Rydberg blockade on a 22-site patch of the kagome lattice, at detuning Δ = −1

22 atoms sit on a triangular grid of spacing 1 (dots are empty):
 1   .   .   .   .
   2   3   .   .   .
 .   4   .   5   .
   6   7   8   9  10
 .   .  11   .  12
  13  14  15  16  17
 .  18   .  19   .
  20  21   .   .   .
22   .   .   .   .
A radius of 1.9 blockades 57 pairs. No such pair may be doubly excited. In units of half the Rabi frequency, H = −Σ σˣᵢ − Δk on the allowed configurations, where k counts excited atoms and Δ = −1. Bound the lowest energy E₀.

Bounds, including those on Hψ/ψ, ⟨k⟩ and the cliques' levels, are rounded outwards (lower ones down, upper ones up). Widths come from the printed bounds.

Keeping the blockade only inside the cliques {1,2,3}, {4,7,8}, {5,9,10}, {6,11,13}, {12,16,17}, {14,15,18}, {19}, {20,21,22} enlarges the space, which can only lower the energy. Each clique is then a superatom whose drive grows as √size, with lowest level −(−1 + √(1 + 4×3))/2 > −1.303 and −(−1 + √(1 + 4×1))/2 > −0.619, so E₀ ≥ −7×1.303 − 0.619 = −9.74.

Off-diagonal elements are ≤ 0, so E₀ ≥ min Hψ/ψ for any ψ > 0 (Barta). The N(k) configurations with k excitations leave at most F(k) atoms free to be excited. Take ψ = 0.45ᵏ. Then Hψ/ψ (last column) is lowest for an excited set that leaves the most free:
k | N | such a set | its free atoms | F | −k/0.45 + k − 0.45F ≥
0 | 1 | {} | {1…22} | 22 | −9.9
1 | 22 | {1} | {4…22} | 19 | −9.78
2 | 174 | {1,22} | {4…19} | 16 | −9.65
3 | 626 | {1,4,5} | {11…22} | 12 | −9.07
4 | 1065 | {1,4,5,22} | {11…19} | 9 | −8.94
5 | 828 | {1,4,5,11,12} | {18…22} | 5 | −8.37
6 | 271 | {1,4,5,11,12,19} | {18,20,22} | 3 | −8.69
7 | 30 | {1,4,5,11,12,18,19} | {22} | 1 | −9.01
8 | 1 | {1,4,5,11,12,18,19,22} | {} | 0 | −9.78
So this ψ gives E₀ ≥ −9.90. From above, ψ = 0.35ᵏ weights the rows by N×0.1225ᵏ, mostly k = 0 (13.0%), k = 1 (34.9%), k = 2 (33.8%), k = 3 (14.9%) and k = 4 (3.1%). The unrounded weights give ⟨k⟩ ≥ 1.6124, so E₀ ≤ −(−1 + 2/0.35)⟨k⟩ ≤ −7.60.

Now let ψ be any function of k. Barta gives E₀ ≥ −9.33 if every ratio r(k) = ψ(k+1)/ψ(k) has F(k)r(k) ≤ 9.33 + k − k/r(k−1). Rounding each down:
  r(0) = 9.33/22 → 0.424
  r(1) = (9.33 + 1 − 1/0.424)/19 → 0.419
  r(2) = (9.33 + 2 − 2/0.419)/16 → 0.409
  r(3) = (9.33 + 3 − 3/0.409)/12 → 0.416
  r(4) = (9.33 + 4 − 4/0.416)/9 → 0.412
  r(5) = (9.33 + 5 − 5/0.412)/5 → 0.438
  r(6) = (9.33 + 6 − 6/0.438)/3 → 0.543
  r(7) = (9.33 + 7 − 7/0.543)/1 → 3.438
and finally 9.33 + 8 − 8/3.438 ≈ 15 ≥ 0. This is a tridiagonal eigenproblem with squared off-diagonals (k+1)F(k) = 22, 38, 48, 48, 45, 30, 21, 8. Rayleigh's upper bound replaces F(k) by its mean (k+1)N(k+1)/N(k), giving 22, 2²×174/22 ≈ 31.6, 3²×626/174 ≈ 32.4, 4²×1065/626 ≈ 27.2, 5²×828/1065 ≈ 19.4, 6²×271/828 ≈ 11.8, 7²×30/271 ≈ 5.42, 8²×1/30 ≈ 2.13.

Or each excited atom brings its own factor:
atoms | neighbours | factor | true occupation ≈
1, 22 | 1: {2,3} | 0.46 | 0.17
2, 20 | 2: {1,3,4,6} | 0.42 | 0.08
10, 17 | 10: {5,9,12,17} | 0.42 | 0.10
3, 21 | 3: {1,2,4,5,7} | 0.42 | 0.06
4, 18 | 4: {2,3,6,7,8} | 0.46 | 0.09
5, 19 | 5: {3,7,8,9,10} | 0.46 | 0.09
6, 13 | 6: {2,4,7,11,13} | 0.42 | 0.09
9, 16 | 9: {5,8,10,11,12,16} | 0.42 | 0.07
12 | 12: {8,9,10,15,16,17} | 0.46 | 0.06
7, 14 | 7: {3,4,5,6,8,11,14} | 0.42 | 0.06
8, 15 | 8: {4,5,7,9,11,12,15} | 0.42 | 0.06
11 | 11: {6,7,8,9,13,14,15,16} | 0.46 | 0.05
Of the 3018 configurations, none is worse than the first of these three:
  {3,6,8,10,14,16,20} excited, none free: 7 − 7/0.42 ≥ −9.667
  none excited, all free: −8×0.46 − 14×0.42 ≥ −9.560
  {1,7,9,13,15,17,21} excited, none free: 7 − 1/0.46 − 6/0.42 ≥ −9.460
So E₀ ≥ −9.667, against −9.90 with one factor.

Barta's and Rayleigh's bounds, each optimized separately, with parameters counted after symmetry and widths relative to the 7.7065 that driving provably gains:
  ψ(k), from the two tridiagonal eigenvalues (8 parameters): [−9.3201, −7.6211], 22%
  a factor per excited atom (12 parameters): [−9.5617, −7.6841], 24%
  × a function of k (19 parameters, 0.2 s): [−8.5754, −7.6894], 11%
  × a factor per free atom (30 parameters, 0.3 s): [−7.8289, −7.7055], 1.6%
  × pair factors at distance 2 in the blockade graph (73 parameters, 2 s): [−7.7408, −7.7063], 0.45%
  eigenvector (all 3018 configurations): [−7.7066, −7.7065]

Eigenvectors also give E₀ ≥ −7.2755 at Δ = −1.25 and −8.1782 at −0.75. By concavity in Δ, the ground state's ⟨k⟩ lies between 4(7.7065 − 7.2755) = 1.724 and 4(8.1782 − 7.7065) = 1.8868.